Building the Kantorovich potential of five electrons on 10 sites of a square lattice

A finite lattice model has five electrons, at most two per site. The sites are A (1,0), B (2,0), C (3,0), D (0,1), E (1,1), F (2,1), G (1,2), H (2,2), J (3,2), K (2,3):

    A B C
  D E F
    G H J
      K

The Coulomb pair energy 60/r is rounded to w = 60, 42, 30, 27, 21, 20, 19 at squared distances r² = 1, 2, 4, 5, 8, 9, 10. A pair on one site has w = 180. The mean occupations are ρ = A 0.3, B 0.85, C 0.45, D 0.7, E 0.2, F 0.7, G 0.35, H 0.35, J 0.9, K 0.2. A plan is a mixture of configurations (lists of occupied sites) with these means, and V is the least mean repulsion of any plan. No quantum state with these occupations has less.

The pair energies are
    A   B   C   D   E   F   G   H   J   K
A 180  60  30  42  60  42  30  27  21  19
B     180  60  27  42  60  27  30  27  20
C         180  19  27  42  21  27  30  19
D             180  60  30  42  27  19  21
E                 180  60  60  42  27  27
F                     180  42  60  42  30
G                         180  60  30  42
H                             180  60  60
J                                 180  42
K                                     180

Given any potential u on the sites, call a configuration's repulsion minus its sum of u its net energy. If c is the lowest of the 1452 net energies, averaging gives V ≥ c + Σ u_i ρ_i. Start from u = 0. The lowest configuration is ACDJK, so V ≥ c = 30 + 42 + 21 + 19 + 19 + 30 + 19 + 19 + 21 + 42 = 262.

If every lowest configuration has at most k electrons in a set S, but ρ(S) > k, raising u on S by δ gains δ(ρ(S) − k), until a fuller configuration ties. Each step scans many sets for an S with a large gain. It lists the configurations that are lowest, then one that ties with them soonest and its present net energy.
1. S = ABEFHJ has ρ = 3.3 but gets 2 from ACDJK. ABDJK has 3 there, at 298, so δ = 36. Now u = (36, 36, 0, 0, 36, 36, 0, 36, 36, 0), c = 190, V ≥ 308.8.
2. S = BCFG has ρ = 2.35 but gets 1 from ABDJK, ACDJK. ACFGJ has 3 there, at 330 − 36 − 36 − 36 = 222, so δ = 32/2 = 16. Now u = (36, 52, 16, 0, 36, 52, 16, 36, 36, 0), c = 174, V ≥ 330.4.
3. S = BEFGH has ρ = 2.45 but gets at most 2 from ABDJK, ACDJK, ACFGJ. ABFGJ has 3 there, at 381 − 36 − 52 − 52 − 16 − 36 = 189, so δ = 15. Now u = (36, 67, 16, 0, 51, 67, 31, 51, 36, 0), c = 144, V ≥ 337.15.
4. S = ABCDEF has ρ = 3.2 but gets 3 from ABFGJ, ACFGJ. ACDFJ has 4 there, at 317 − 36 − 16 − 67 − 36 = 162, so δ = 18. Now u = (54, 85, 34, 18, 69, 85, 31, 51, 36, 0), c = 90, V ≥ 340.75.
5. S = BCFH has ρ = 2.35 but gets 2 from ABFGJ, ACDFJ, ACFGJ. BCEHJ has 3 there, at 372 − 85 − 34 − 69 − 51 − 36 = 97, so δ = 7. Now u = (54, 92, 41, 18, 69, 92, 31, 58, 36, 0), c = 76, V ≥ 343.2.
6. S = DHK has ρ = 1.25 but gets at most 1 from ABFGJ, ACDFJ, ACFGJ, BCEHJ. BDFJK has 2 there, at 318 − 92 − 18 − 92 − 36 = 80, so δ = 4. Now u = (54, 92, 41, 22, 69, 92, 31, 62, 36, 4), c = 72, V ≥ 344.2.
7. S = ABCGK has ρ = 2.15 but gets 2 from ACDFJ, BCEHJ, BDFJK. ABFGJ has 3 there, at 381 − 54 − 92 − 92 − 31 − 36 = 76, so δ = 4. Now u = (58, 96, 45, 22, 69, 92, 35, 62, 36, 8), c = 64, V ≥ 344.8.
8. S = DGH has ρ = 1.4 but gets 1 from ABFGJ, ACDFJ, ACFGJ, BCEHJ, BDFJK. BCDFH has 2 there, at 382 − 96 − 45 − 22 − 92 − 62 = 65, so δ = 1. Now u = (58, 96, 45, 23, 69, 92, 36, 63, 36, 8), c = 63, V ≥ 345.2.
9. S = ADEGHK has ρ = 2.1 but gets 2 from ABFGJ, ACDFJ, ACFGJ, BCDFH, BCDHJ, BCEHJ, BDFGJ, BDFJK. ABCDH has 3 there, at 349 − 58 − 96 − 45 − 23 − 63 = 64, so δ = 1. Now u = (59, 96, 45, 24, 70, 92, 37, 64, 36, 9), c = 61, V ≥ 345.3.

The lowest configurations can now be mixed into ρ, and such a plan attains the bound:
probability | configuration | repulsion | sum of u
0.25 | BDFGJ | 27 + 60 + 27 + 27 + 30 + 42 + 19 + 42 + 42 + 30 = 346 | 285
0.2 | BCEHJ | 60 + 42 + 30 + 27 + 27 + 27 + 30 + 42 + 27 + 60 = 372 | 311
0.2 | BDFJK | 27 + 60 + 27 + 20 + 30 + 19 + 21 + 42 + 30 + 42 = 318 | 257
0.1 | ACDFJ | 30 + 42 + 42 + 21 + 19 + 42 + 30 + 30 + 19 + 42 = 317 | 256
0.05 | ABCDH | 60 + 30 + 42 + 27 + 60 + 27 + 30 + 19 + 27 + 27 = 349 | 288
0.05 | ABDHJ | 60 + 42 + 27 + 21 + 27 + 30 + 27 + 27 + 19 + 60 = 340 | 279
0.05 | ABFGJ | 60 + 42 + 30 + 21 + 60 + 27 + 27 + 42 + 42 + 30 = 381 | 320
0.05 | ACFGJ | 30 + 42 + 30 + 21 + 42 + 21 + 30 + 42 + 42 + 30 = 330 | 269
0.05 | BCDFH | 60 + 27 + 60 + 30 + 19 + 42 + 27 + 30 + 27 + 60 = 382 | 321
Hence V = 0.25·346 + 0.2·372 + 0.2·318 + 0.1·317 + 0.05·349 + 0.05·340 + 0.05·381 + 0.05·330 + 0.05·382 = 345.3, which is 338.16 below the mean field, ½Σ_ij w_ij ρ_i ρ_j ≈ 683.46. Relative to that 338.16, the gap was 25% initially, 4.4% after step 2, 0.62% after step 5, 0.15% after step 7 and 0.030% after step 8.